Freezing one spin at a time: a lower bound for a 12-site piece of the triangular lattice in the attractive Hubbard model

The sites, with one orbital each, lie on a triangular grid:

           1
 2   3       4   5
   6   7   8       9  10
                11  12

The 15 nearest-neighbour bonds are 2–3, 4–5, 6–7–8, 9–10, 11–12, 1–4, 2–6, 3–6, 3–7, 4–8, 5–9, 9–11, 9–12 and 10–12. The Hamiltonian is H = −t Σ hᵢⱼ + U Σ nᵢ↑nᵢ↓, where hᵢⱼ = Σσ (c†ᵢσ cⱼσ + h.c.) hops along a bond. Here t = 1 and U = −4, so energies are in units of t.

We bound E₀, the lowest energy of this finite lattice model with 12 electrons, from below using only 12×12 matrices.

Bounds are rounded outwards (lower ones down, upper ones up), unless marked “about”. Gaps and percentages come from the printed numbers.

The one-electron levels are −2.724, −2.652, −1.738, −0.606, −0.188, 0, 0.458, 1, 1.137, 1.451, 1.763 and 2.099, so 12 free electrons close a shell below a gap of 0.458. Minimizing the one-body part and the interaction separately gives about −39.82. From above, the best determinant found gives −30.669 and a Lanczos vector of spin 0 over 853,776 determinants gives E₀ ≤ −31.980, a correlation energy of 1.311.

Every multiplet has a state with six electrons of each spin. Write H = H↑ + H↓, where H↑ has the up spins' one-body terms and half of the interaction. The down electrons don't move in H↑ (a Falicov–Kimball model), so its minimum is found by freezing them on six sites, lowering those by 2, and filling the lowest six levels. H↓ has the same minimum. There are 924 patterns, in 490 symmetry classes, and all were bounded in interval arithmetic in 0.02 s. These are the lowest eight and the highest two. A bond is cut if just one of its ends holds a frozen electron.

frozen on | equivalent patterns | bonds cut | moving electrons there | energy ≥
{1, 3, 5, 8, 10, 11} | 2 | 12 | 4.85 | −16.5354
{1, 2, 5, 7, 10, 11} | 1 | 12 | 4.85 | −16.4755
{2, 4, 5, 7, 10, 11} | 1 | 12 | 4.87 | −16.4604
{1, 2, 5, 8, 10, 11} | 1 | 11 | 4.77 | −16.4003
{1, 2, 5, 7, 8, 12} | 1 | 11 | 4.88 | −16.3539
{1, 5, 7, 8, 10, 11} | 1 | 10 | 4.67 | −16.3416
{1, 4, 5, 8, 10, 11} | 1 | 6 | 4.50 | −16.3251
{1, 2, 4, 7, 10, 11} | 1 | 11 | 4.86 | −16.2818
{2, 3, 6, 10, 11, 12} | 1 | 5 | 4.49 | −14.7938
{2, 3, 6, 9, 10, 12} | 2 | 5 | 4.27 | −14.6462

With {1, 3, 5, 8, 10, 11} frozen, the filled levels are −3.732, −3.567, −2.978, −2.198, −2.059 and −2, and the next is 0.000. No pattern cuts more than its 12 bonds. Before rounding, the filled levels add up to the table's first energy, so E₀ ≥ 2×(−16.5354) = −33.0708. That closes 86% of the distance from −39.82 to the upper bound and leaves 83% of the correlation energy.

Nothing yet makes the frozen and the moving electrons share one density, as the two spins do at Sᶻ = 0 in any multiplet. Adding Σ wᵢ(nᵢ↑ − nᵢ↓) to H↑ and subtracting it from H↓ leaves H unchanged, and keeps the halves mirror images. A moving electron now pays wᵢ and a frozen one −wᵢ. The table gives mean densities per spin and site for the pattern above, each rounded on its own, and tuned values of w, with w₁ = 0.

equivalent sites | frozen | moving | trial state | w
1 | 1 | 0.91 | 0.79 | 0
2 | 0 | 0.13 | 0.30 | 0.45
3, 6 | 1/2 | 0.39 | 0.32 | 0.86
4 | 0 | 0.23 | 0.36 | 0.72
5 | 1 | 0.86 | 0.81 | 0.06
7 | 0 | 0.19 | 0.36 | 0.56
8 | 1 | 0.84 | 0.65 | 0.42
9 | 0 | 0.23 | 0.28 | 0.67
10, 11 | 1 | 0.82 | 0.76 | −0.08
12 | 0 | 0.19 | 0.28 | 0.59

lowest patterns now | bonds cut | filled levels' sum ≥ | Σw over the pattern | energy ≥
{1, 2, 5, 7, 8, 9} | 10 | −14.0691 | 2.16 | −16.2291
{2, 4, 7, 9, 10, 12} | 11 | −13.3190 | 2.91 | −16.2290
{1, 2, 4, 7, 9, 12} | 12 | −13.2390 | 2.99 | −16.2290
{2, 4, 5, 7, 9, 10} | 10 | −13.8488 | 2.38 | −16.2288
{1, 3, 5, 8, 9, 10} | 10 | −14.2982 | 1.93 | −16.2282
{1, 3, 5, 8, 10, 11} | 12 | −15.0477 | 1.18 | −16.2277

So E₀ ≥ 2×(−16.2291) = −32.4582, and the gap shrinks by 56%, to 36% of the correlation energy. For other U and electron numbers N the same steps give:

U | N | a lowest pattern at w = 0 | bonds cut | E₀ ≥ | with tuned w | E₀ ≤ (determinant)
0.5 | 12 | {2, 3, 6, 7, 9, 12} | 6 | −14.730 | −14.269 | −14.201
2 | 12 | {2, 3, 6, 7, 9, 12} | 6 | −11.872 | −10.761 | −9.565
4 | 12 | {2, 3, 4, 7, 9, 12} | 12 | −9.071 | −8.081 | −5.906
8 | 12 | {2, 3, 4, 7, 9, 12} | 12 | −5.766 | −5.191 | −3.180
16 | 12 | {2, 3, 4, 7, 9, 12} | 12 | −3.089 | −2.891 | −1.616
−4 | 6 | {3, 4, 9} | 10 | −20.217 | −19.552 | −18.201
−4 | 8 | {2, 4, 7, 9} | 12 | −24.865 | −24.431 | −22.515
−4 | 10 | {2, 4, 7, 10, 11} | 12 | −28.913 | −28.788 | −26.623
−4 | 14 | {1, 2, 5, 7, 8, 10, 11} | 12 | −36.889 | −35.743 | −34.355
−4 | 16 | {1, 2, 3, 5, 6, 8, 10, 11} | 11 | −39.428 | −38.662 | −37.297
−4 | 18 | {1, 2, 3, 5, 6, 8, 10, 11, 12} | 10 | −41.843 | −41.280 | −40.165